Free energy of a spin-1/2 Heisenberg cluster of seven sites

Quantum spins a, b, c, d, e, f, g of size 1/2 have H = ΣJ S·S′ = −2 (a·d + a·e + b·c) + b·d + b·e + c·f + c·g. With ħ and Boltzmann's constant 1, bound F = −T ln Z at T = 1.

Bounds are rounded outwards (lower ones down, upper ones up), and the gaps between them come from the printed numbers.

There are 2⁷ = 128 states. With X = S(S + 1) = 3/4, the means mₙ of Hⁿ over them are m₁ = 0, m₂ = ΣJ²XX′/3 = (3×4×(3/4)² + 4×(3/4)²)/3 = 3 and, with no triangles, m₃ = −ΣJ³XX′/6 = −(−3×8×(3/4)² + 4×(3/4)²)/6 = 15/8. Exact integer traces give the next ones as 735/32, 585/16, 8151/32, 38451/64.

Adding angular momenta, −2 a·(d + e) ≥ −1, −2 b·c ≥ −1/2, b·(d + e) ≥ −1 and c·(f + g) ≥ −1, so H ≥ −7/2. Likewise −2 a·(d + e) ≤ 2, −2 b·c ≤ 3/2, b·(d + e) ≤ 1/2 and c·(f + g) ≤ 1/2, so H ≤ 9/2.

Z/128 is the mean over the spectrum of φ(x) = exp(−x), whose derivatives alternate in sign. A Gauss, Radau or Lobatto rule replaces the spectrum by a few weighted nodes with the same first K moments. It fixes none, one or both of those two ends as nodes, and the others are the roots of an orthogonal polynomial. By Hermite's remainder it overestimates Z if it has a node at −7/2, and otherwise underestimates it.
K = 2: Radau gives (12/61) φ(−7/2) + (49/61) φ(6/7) ≈ 6.515 + 0.341, so F ≥ −6.778.
   Radau gives (27/31) φ(−2/3) + (4/31) φ(9/2) ≈ 1.6964 + 0.0014, so F ≤ −5.381.
K = 3: Lobatto gives (231/1952) φ(−7/2) + 0.8054 φ(3/34) + (61/800) φ(9/2) ≈ 3.919 + 0.737 + 0.001, so F ≥ −6.391.
   Gauss, from the roots of 8x² − 5x − 24, gives 0.5888 φ((5 − √793)/16) + 0.4112 φ((5 + √793)/16) ≈ 2.504 + 0.052, so F ≤ −5.790.
K = 4: Radau, from the roots of 244x² − 471x − 459, gives (546/8357) φ(−7/2) + 0.66811 φ(−0.71194) + 0.2666 φ(2.642) ≈ 2.164 + 1.362 + 0.019, so F ≥ −6.118.
   Radau, from the roots of 44x² + 31x − 93, gives 0.42892 φ(−1.8482) + 0.5295 φ(1.144) + (26/625) φ(9/2) ≈ 2.723 + 0.169 + 0.0005, so F ≤ −5.914.
K = 5: Lobatto, from the roots of 37800x² − 19772x − 75801, gives 0.043169 φ(−7/2) + 0.5417883 φ(−1.178506) + 0.38525 φ(1.7016) + 0.02979 φ(9/2) ≈ 1.42956 + 1.76055 + 0.07027 + 0.00033, so F ≥ −6.034.
   Gauss, from the roots of 4368x³ − 5660x² − 29905x + 8790, gives 0.28841 φ(−2.2115) + 0.5631 φ(0.2821) + 0.1485 φ(3.225) ≈ 2.633 + 0.425 + 0.006, so F ≤ −5.971.
K = 6: Radau, from the roots of x³ − 2.7647x² − 4.0110x + 4.7755, gives 0.0283705 φ(−7/2) + 0.40800 φ(−1.6016) + 0.4606 φ(0.8474) + 0.1030 φ(3.519) ≈ 0.940 + 2.024 + 0.197 + 0.003, so F ≥ −6.004.
   Radau, from the roots of x³ + 0.38803x² − 5.6601x − 1.5466, gives 0.20755 φ(−2.4446) + 0.5318 φ(−0.2717) + 0.2399 φ(2.328) + 0.02074 φ(9/2) ≈ 2.392 + 0.698 + 0.023 + 0.0002, so F ≤ −5.987.

Twenty traces took <0.01 s. Gaps are relative to −T ln 128 − F, which is 1.14 at the last row's midpoint, and K = 11 is skipped.
K | F ≥ | F ≤ | gap
6 | −6.004 | −5.987 | 1.5%
7 | −5.9988 | −5.9949 | 0.34%
8 | −5.99649 | −5.99579 | 0.061%
9 | −5.99627 | −5.99613 | 0.012%
10 | −5.996174 | −5.996157 | 0.0015%
12 | −5.99616480 | −5.99616450 | 2.6×10⁻⁵%
For the lower bound at K = 6, the bond-by-bond floor −9/2 gives −6.015, and the floor −3.16 from a certified diagonalization gives −6.001.

The susceptibility has χT = tr M²e^(−H/T)/Z, with M = ΣSᶻ. The same rules bound that trace, on the spectrum weighted by M², and it is divided by the opposite bound on Z. The mean of M² over all states is ΣX/3 = 7/4, that of M²H is (2/9)ΣJXX′ = −1/4, and higher powers of H give 31/8, 49/32, 3049/128, 3693/128. With K = 12:
T | F ≥ | F ≤ | χT ≥ | χT ≤
4 | −19.762 | −19.761 | 1.769 | 1.770
2 | −10.365 | −10.364 | 1.715 | 1.716
1 | −5.997 | −5.996 | 1.501 | 1.502
1/2 | −4.192 | −4.191 | 1.166 | 1.168
1/4 | −3.58 | −3.56 | 1.02 | 1.12